Ranking eight arrangements of He₂H₂⁴⁺ at R = 1.5 bohr

Two electrons (three for doublets and quartets) move in the continuum around fixed charges Z = 2, 2, 1 and 1. In atomic units Ĥ is the sum of h = −∇²/2 − ΣZ/r for each electron and the Coulomb energies among the electrons and among the centres. With R = 1.5, the shapes are:
(a) He(1), He(2), H(1) and H(2) go round a rhombus of side R, whose angle at He(1) is 60° (Cs)
(b) H(1), He(1), H(2) and He(2) go round a rhombus of side R, whose angle at H(1) is 75° (D2h, in the xy plane, with H(1) at (1.19, 0, 0) and He(1) at (0, 0.91, 0))
(c) He(1), H(1), He(2) and H(2) go round a rhombus of side R, whose angle at He(1) is 75° (D2h, in the xy plane, with He(1) at (1.19, 0, 0) and H(1) at (0, 0.91, 0))
(d) He(1), He(2) and H(2) are each a distance R from H(1), with He(1) and He(2) opposite and H(2) at right angles to them (C2v, in the yz plane)
(e) H(1), H(2) and He(2) are each a distance R from He(1), with H(1) and H(2) opposite and He(2) at right angles to them (C2v, in the yz plane)
(f) H(1), H(2) and He(1) form an equilateral triangle of side R, and He(2) is a distance R beyond He(1), on the line from the triangle's centre (C2v, in the yz plane)
(g) He(1), He(2) and H(1) form an equilateral triangle of side R, and H(2) is a distance R beyond H(1), on the line from the triangle's centre (C2v, in the yz plane)
(h) H(1), H(2) and He(1) form an equilateral triangle of side R, and He(2) is a distance 2R beyond He(1), on the line from the triangle's centre (C2v, in the yz plane)
How are their lowest singlets, triplets, doublets and quartets ordered?

Bounds are rounded outwards (lower ones down, upper ones up). Widths come from the printed bounds.

Each shape's own Coulomb energy, and certified bounds on its lowest one-electron levels, are:

shape | centres' energy | lower bounds on the levels of h
(a) | 1/1.5 + 3·2/1.5 + 4/1.5 + 2/2.598 ≈ 8.103 | 1a′ −4.945, 2a′ −3.992, 3a′ −3.230
(b) | 4·2/1.5 + 4/1.826 + 1/2.38 ≈ 7.944 | 1ag −4.791, 1b₂u −4.089, 1b₃u −3.143
(c) | 4·2/1.5 + 1/1.826 + 4/2.38 ≈ 7.562 | 1ag −4.507, 1b₃u −4.050, 1b₂u −2.960
(d) | 1/1.5 + 2·2/1.5 + 2·2/2.1213 + 4/3 ≈ 6.552 | 1a₁ −4.077, 1b₂ −3.790, 2a₁ −2.944
(e) | 2·2/1.5 + 4/1.5 + 2·2/2.1213 + 1/3 ≈ 7.552 | 1a₁ −4.855, 2a₁ −3.899, 1b₂ −3.009
(f) | 1/1.5 + 2·2/1.5 + 4/1.5 + 2·2/2.898 ≈ 7.380 | 1a₁ −4.747, 2a₁ −3.817, 3a₁ −2.846
(g) | 1/1.5 + 2·2/1.5 + 4/1.5 + 2·2/2.898 ≈ 7.380 | 1a₁ −4.753, 1b₂ −3.799, 2a₁ −3.158
(h) | 1/1.5 + 2·2/1.5 + 4/3 + 2·2/4.364 ≈ 5.583 | 1a₁ −4.052, 2a₁ −3.153, 3a₁ −2.646

The electrons' repulsion is positive, so filling those levels gives a lower bound, called bare. Bazley's bound restores part of the repulsion, by the Cauchy–Schwarz inequality 1/r₁₂ ≥ (Q r₁₂ Q)⁻¹ on a set Q of orbital pairs. Correlated Gaussians give the upper bound. If that lies below Bazley's bound ρ on the next level of the same symmetry (or a later one, if several are treated together), their residual, weighted by the inverse kinetic energy, gives a third lower bound (Temple and Lehmann). The lowest singlet has no node and so is totally symmetric, while for other spins the lower bounds are taken over every symmetry and Gaussians are tried in the likeliest. The leading configurations' weights are uncertified. Energies below include the centres' own, unrounded. Each enclosure's width is divided by the difference between the table's highest and lowest upper bounds, and braces group chains of overlapping enclosures.

singlet | lowest found | bare | Bazley | best enclosure | width
(a) | ¹A′ (1a′)² 95% | −1.787 | −0.862 | [−0.820407, −0.820132] | 0.039%
(b) | ¹Ag (1ag)² 94% | −1.639 | −0.805 | [−0.77335214, −0.77334281] | 0.0013%
(c) | ¹Ag (1ag)² 90% | −1.453 | −0.733 | [−0.7118930, −0.7117958] | 0.014%
(d) | ¹A₁ (1a₁)² 82% | −1.602 | −1.004 | [−0.9842680, −0.9842109] | 0.0080%
(e) | ¹A₁ (1a₁)² 94% | −2.158 | −1.215 | [−1.1652262, −1.1651694] | 0.0080%
(f) | ¹A₁ (1a₁)² 92% | −2.114 | −1.148 | [−1.0965650, −1.0964843] | 0.011%
(g) | ¹A₁ (1a₁)² 96% | −2.126 | −1.208 | [−1.1650275, −1.1650049] | 0.0032%
(h) | ¹A₁ (1a₁)² 87% | −2.521 | −1.500 | [−1.423624, −1.423154] | 0.066%

So (h) < (e) < (g) < (f) < (d) < (a) < (b) < (c), with (h) the lowest of these by at least 0.2579278. Of 28 comparisons with the upper bounds, the bare bounds settle 0, Bazley's 27 and the best 28. Without the centres' energy the order is (a) < (e) < (b) < (g) < (f) < (c) < (d) < (h).

triplet | lowest found | bare | Bazley | best enclosure | width
(a) | ³A′ 1a′ 2a′ 99% | −0.834 | −0.204 | [−0.193699, −0.193395] | 0.028%
(b) | ³B₂u 1ag 1b₂u over 99% | −0.937 | −0.354 | [−0.34602785, −0.34602399] | 0.00036%
(c) | ³B₃u 1ag 1b₃u 99% | −0.996 | −0.500 | [−0.4922949, −0.4922735] | 0.0020%
(d) | ³B₂ 1a₁ 1b₂ 99% | −1.315 | −0.903 | [−0.8909155, −0.8909028] | 0.0012%
(e) | ³A₁ 1a₁ 2a₁ over 99% | −1.202 | −0.569 | [−0.5538680, −0.5538369] | 0.0029%
(f) | ³A₁ 1a₁ 2a₁ 99% | −1.184 | −0.589 | [−0.5743743, −0.5743169] | 0.0053%
(g) | ³B₂ 1a₁ 1b₂ over 99% | −1.172 | −0.532 | [−0.5145305, −0.5145162] | 0.0013%
(h) | ³A₁ 1a₁ 2a₁ over 99% | −1.622 | −1.297 | [−1.2749686, −1.2749420] | 0.0025%

So (h) < (d) < (f) < (e) < (g) < (c) < (b) < (a), with (h) the lowest of these by at least 0.3840265. Of 28 comparisons with the upper bounds, the bare bounds settle 7, Bazley's 28 and the best 28. Without the centres' energy the order is (a) < (b) < (e) < (c) < (f) < (g) < (d) < (h).

doublet | lowest found | bare | Bazley | best enclosure | width
(b) | ²B₂u | −5.728 | −3.457 | [−3.37723, −3.37129] | 1.1%
(c) | ²B₃u | −5.503 | −3.472 | [−3.40597, −3.39996] | 1.1%
(d) | ²B₂ | −5.392 | −3.611 | [−3.54460, −3.53891] | 1.0%
(e) | ²A₁ | −6.057 | −3.645 | [−3.5498, −3.5387] | 2.0%
(f) | ²A₁ | −5.931 | −3.634 | [−3.5611, −3.5455] | 2.8%
(g) | ²B₂ | −5.925 | −3.510 | [−3.41798, −3.41201] | 1.1%
(h) | ²A₁ | −5.674 | −4.014 | [−3.92527, −3.92291] | 0.43%

No doublet was sought for (a). For the others (h) < {(f), (e), (d)} < (g) < (c) < (b), with (h) the lowest of these by at least 0.36181. Within braces, (f) lies below (d). Of 21 comparisons with the upper bounds, the bare bounds settle 0, Bazley's 15 and the best 19. Without the centres' energy the order is (b) < (e) < (c) < (f) < (g) < (d) < (h).

quartet | lowest found | bare | Bazley | best enclosure | width
(b) | ⁴B₁g | −4.080 | −2.323 | [−2.29785, −2.29365] | 0.56%
(c) | ⁴B₁g | −3.956 | −2.331 | [−2.31595, −2.31029] | 0.75%
(d) | ⁴B₂ | −4.259 | −2.828 | [−2.80045, −2.79496] | 0.73%
(e) | ⁴B₂ | −4.211 | −2.458 | [−2.42910, −2.42441] | 0.62%
(f) | ⁴A₁ | −4.030 | −2.433 | [−2.40498, −2.40010] | 0.65%
(g) | ⁴B₂ | −4.330 | −2.609 | [−2.58158, −2.57753] | 0.54%
(h) | ⁴A₁ | −4.268 | −3.090 | [−3.05182, −3.04858] | 0.43%

No quartet was sought for (a). For the others (h) < (d) < (g) < (e) < (f) < (c) < (b), with (h) the lowest of these by at least 0.24813. Of 21 comparisons with the upper bounds, the bare bounds settle 0, Bazley's 19 and the best 21. Without the centres' energy the order is (b) < (e) < (g) < (c) < (f) < (d) < (h).